Casimir bounds for Cr₈V as a ring of 9

Sites 1…8 are Cr³⁺ (s = 3/2); site 9 is V⁴⁺ (s = 1/2). H = Σ J Sᵢ·Sⱼ over 9 bonds (model values, cm⁻¹):
J = 12 on 1–2, 2–3, 3–4, 4–5, 5–6, 6–7, 7–8
J = 2 on 1–9, 8–9
Bound E₀, the lowest of its 131,072 energies, by splitting H into solvable pieces.

Bounds are rounded outwards (lower ones down, upper ones up). Gaps, the slack and its shares come from the printed numbers.

If H is a sum of pieces, E₀ is at least the sum of their lowest eigenvalues. S(A) sums the spins on the sites A, so S(A)² = Σ s(s+1) + 2Σ Sᵢ·Sⱼ. Two such spins of sizes a and b, coupled to c (written a ⊗ b → c), have S(A)·S(B) = [c(c+1) − a(a+1) − b(b+1)]/2. Images are under (1 8)(2 7)(3 6)(4 5).

Minimizing each bond, E₀ ≥ −7×12×(3/2)×(3/2 + 1) − 2×2×(1/2)×(3/2 + 1) = −320. That would need S₂·S(1,3) = −2×3.75 = −7.5, below its minimum −6.

A star is a site with some of its neighbours. A linear program shares the couplings among stars:
  2 S₁·S(2,9) ≥ −2×(3/2)×(2 + 1) = −9; likewise S₈·S(7,9)
  6 S₂·S(1,3) ≥ −6×(3/2)×(3 + 1) = −36; likewise S₇·S(6,8)
  6 S₃·S(2,4) ≥ −6×(3/2)×(3 + 1) = −36; likewise S₆·S(5,7)
  6 S₄·S(3,5) ≥ −6×(3/2)×(3 + 1) = −36; likewise S₅·S(4,6)
  4 S₁·S₂ ≥ −4×(3/2)×(3/2 + 1) = −15; likewise S₇·S₈
Pairs in several pieces get their full J: 6 + 4 + 2 = 12 on 1–2; 2×6 = 12 on 2–3, 3–4, 4–5 (and pairs equivalent by symmetry). So E₀ ≥ −2×9 − 2×36 − 2×36 − 2×36 − 2×15 = −264.

Any state's mean energy bounds E₀ from above. A collinear state with 2, 4, 6, 8 down frustrates 1–9 and gives −7×27 − 1.5 + 1.5 = −189. In a coupled state Sᵢ acts as gᵢS(A) (projection theorem), with g = 1 at first. Joining A to B adds the energy K times the product S(A)·S(B), where K = Σ J gᵢgⱼ over the bonds between them:
  Align S(1,3) to 3: g = 1/2.
  Align S(6,8) to 3: g = 1/2.
  S(6,8) with S₇, 3 ⊗ 3/2 → 3/2: product (3.75 − 12 − 3.75)/2 = −6, K = 2×12×(1/2) = 12, energy −72; g scales by (12 − 6)/3.75 = 8/5 and −3/5.
  S(1,3) with S₂, 3 ⊗ 3/2 → 3/2: product (3.75 − 12 − 3.75)/2 = −6, K = 2×12×(1/2) = 12, energy −72; g scales by (12 − 6)/3.75 = 8/5 and −3/5.
  S₄ with S(6,7,8), 3/2 ⊗ 3/2 → 3: product (12 − 3.75 − 3.75)/2 = 2.25, K = 0, energy 0; g scales by 1/2 and 1/2.
  S(1,2,3) with S₅, 3/2 ⊗ 3/2 → 3: product (12 − 3.75 − 3.75)/2 = 2.25, K = 0, energy 0; g scales by 1/2 and 1/2.
  S(1,2,3,5) with S(4,6,7,8), 3 ⊗ 3 → 0: product (0 − 12 − 12)/2 = −12, K = 2×12×(2/5)×(1/2) + 12×(1/2)×(1/2) = 7.8, energy −93.6.
So E₀ ≤ −2×72 − 93.6 = −237.6, with S = 1/2 carried by S₉.

method | certified E₀ | relative gap to −244.64
9 bonds | ≥ −320.00 | 31%
+ 9 stars | ≥ −264.00 | 7.9%
+ mixtures of S(A)², S(B)², S(A)·S(B) (0.8 s) | ≥ −261.42 | 6.9%
SDP, ⟨O†O⟩ ≥ 0 for O linear in the spins (20 moments, <0.1 s) | ≥ −315.86 | 29%
SDP, O quadratic (346 moments, 0.5 s) | ≥ −246.64 | 0.82%
collinear | ≤ −189.00 | 23%
coupled | ≤ −237.60 | 2.9%
matrix-product state (65 multiplets kept, S = 1/2, 1 s) | ≤ −244.64 | 0

Uncertified ⟨Sᵢ·Sⱼ⟩, averaged over images, in the matrix-product state (coupled state in brackets): −3.20 (−3.00) on 1–2, −0.09 (0.00) on 1–9, −2.67 (−3.00) on 2–3, −2.94 (−2.40) on 3–4, −2.74 (−3.00) on 4–5. The last split's slack, −244.64 + 264 = 19.36, divides among its pieces by how far their means in that state (from unrounded correlations) exceed their minima:
piece | mean | minimum | share with images
2 S₁·S(2,9) | −6.58 | −9 | 25%
6 S₃·S(2,4) | −33.63 | −36 | 24%
4 S₁·S₂ | −12.8 | −15 | 23%
6 S₄·S(3,5) | −34.08 | −36 | 20%
6 S₂·S(1,3) | −35.23 | −36 | 8%